Certified correlations of a spin-(½, 1, ½) Heisenberg strip with three sites, three triangles and four squares per cell

Each cell n ∈ ℤ has spins aₙ, bₙ and cₙ of lengths ½, 1 and ½ (ħ = 1), and

H = Σₙ [aₙ·bₙ + bₙ·cₙ + 1.5 (aₙ·cₙ + bₙ·aₙ₊₁ + cₙ·bₙ₊₁) + aₙ·aₙ₊₁ + cₙ·cₙ₊₁].

Bound the mean of O = cₙ·aₙ₊₁, averaged over n, in every ground state, and then other correlations.

Bounds, including those on probabilities, are rounded outwards (lower ones down, upper ones up). Widths and probabilities come from the printed bounds.

The spectrum of O runs from −0.75 to 0.25. A matrix-product state of bond dimension χ = 48 has energy at most U = −3.3165 per cell. A ground state of H is a trial state for H + tΣₙO, so if that operator's energy is at least L(t), then t⟨O⟩ ≥ L(t) − U.

For t = 2, that operator is the sum of the translates of

K = 0.4 a₁·b₁ + 0.6 a₂·b₂ + 0.6 b₁·c₁ + 0.4 b₂·c₂ + 0.75 a₁·c₁ + 0.75 a₂·c₂ + a₁·a₂ + c₁·c₂ + 1.5 b₁·a₂ + 1.5 c₁·b₂ + 2 c₁·a₂.

The lowest sectors of K begin at −3.39805 for total spin 0, −3.300 for 1 and −3.382 for 2. So ⟨O⟩ ≥ (−3.399 + 3.3165)/2 ≥ −0.042.

Averaged over translations, any state's density matrix on the consecutive sites a₁, b₁, c₁, a₂, b₂, c₂, a₃, b₃, c₃ (written a₁…c₃) has equal marginals on its first and last six spins. Minimizing the energy over all such matrices, at round values of t picked with hindsight from the optimization below, gives:

t | L(t) | ⟨O⟩
−2 | −3.704 | ≤ 0.194
−1 | −3.511 | ≤ 0.195
−0.5 | −3.424 | ≤ 0.215
0.5 | −3.281 | ≥ 0.071
1 | −3.230 | ≥ 0.086
2 | −3.193 | ≥ 0.061

With t optimized for each side, and shown rounded, the interval closes as follows. Each row rests on separate certificates, which are not printed. At infinite t, H drops out, which leaves a bound on O alone, such as an end of its spectrum. Widths are fractions of the operator's spectral range.

best cluster tried of each length, by L(0) | L(0) | best t (lower, upper) | ⟨O⟩ | width | time
c₁…a₃ | −4.222 | 5.66, −∞ | −0.196 to 0.25 | 45% | 0.1 s
a₁…c₂ | −3.546 | 2.28, −10 | −0.034 to 0.243 | 28% | 0.2 s
a₁…a₃ | −3.418 | 1.56, −3.8 | 0.033 to 0.225 | 19% | 0.2 s
a₁…b₃ | −3.380 | 1.31, −2.3 | 0.051 to 0.206 | 16% | 0.4 s
a₁…c₃ | −3.34601 | 0.95, −1.4 | 0.086 to 0.192 | 11% | 1 s

Without any U, a₁…c₃ allows −0.75 to 0.25; with U = −2.039 (χ = 1), −0.366 to 0.25; with U = −2.586 (χ = 2), −0.221 to 0.25; with U = −3.241 (χ = 4), 0.028 to 0.224; with U = −3.3088 (χ = 8), 0.079 to 0.197.

The same method bounds other means. The last two columns, from the density matrix that gives L(0) and from the trial state, are uncertified.

operator | spectral range | proved on a₁…c₃ | width | at L(0) | trial state
aₙ·bₙ | 1.5 | −0.362 to −0.105 | 17% | −0.231 | −0.243
aₙ·cₙ | 1 | −0.284 to −0.073 | 21% | −0.180 | −0.145
aₙ·aₙ₊₁ | 1 | −0.046 to 0.092 | 14% | 0.027 | 0.034
bₙ·aₙ₊₁ | 1.5 | −0.947 to −0.809 | 9.2% | −0.889 | −0.894
cₙ·aₙ₊₁ | 1 | 0.086 to 0.192 | 11% | 0.144 | 0.151
bₙ·bₙ₊₁ | 3 | −0.040 to 0.411 | 15% | 0.215 | 0.221
aₙ·bₙ₊₁ | 1.5 | 0.098 to 0.383 | 19% | 0.260 | 0.180
cₙ·aₙ₊₂ | 1 | 0.162 to 0.240 | 7.8% | 0.211 | 0.205
aₙ·cₙ₊₁ | 1 | −0.194 to 0.066 | 26% | −0.081 | −0.032

These averages over n have consequences. The spins aₙ and bₙ add up to ½ with mean probability 40.3 to 57.5%. The spins bₙ and aₙ₊₁ are entangled for at least some n, as −0.809 < −0.5, the limit for separable states. The signs of ⟨aₙ·aₙ₊₁⟩, ⟨bₙ·bₙ₊₁⟩ and ⟨aₙ·cₙ₊₁⟩ stay open.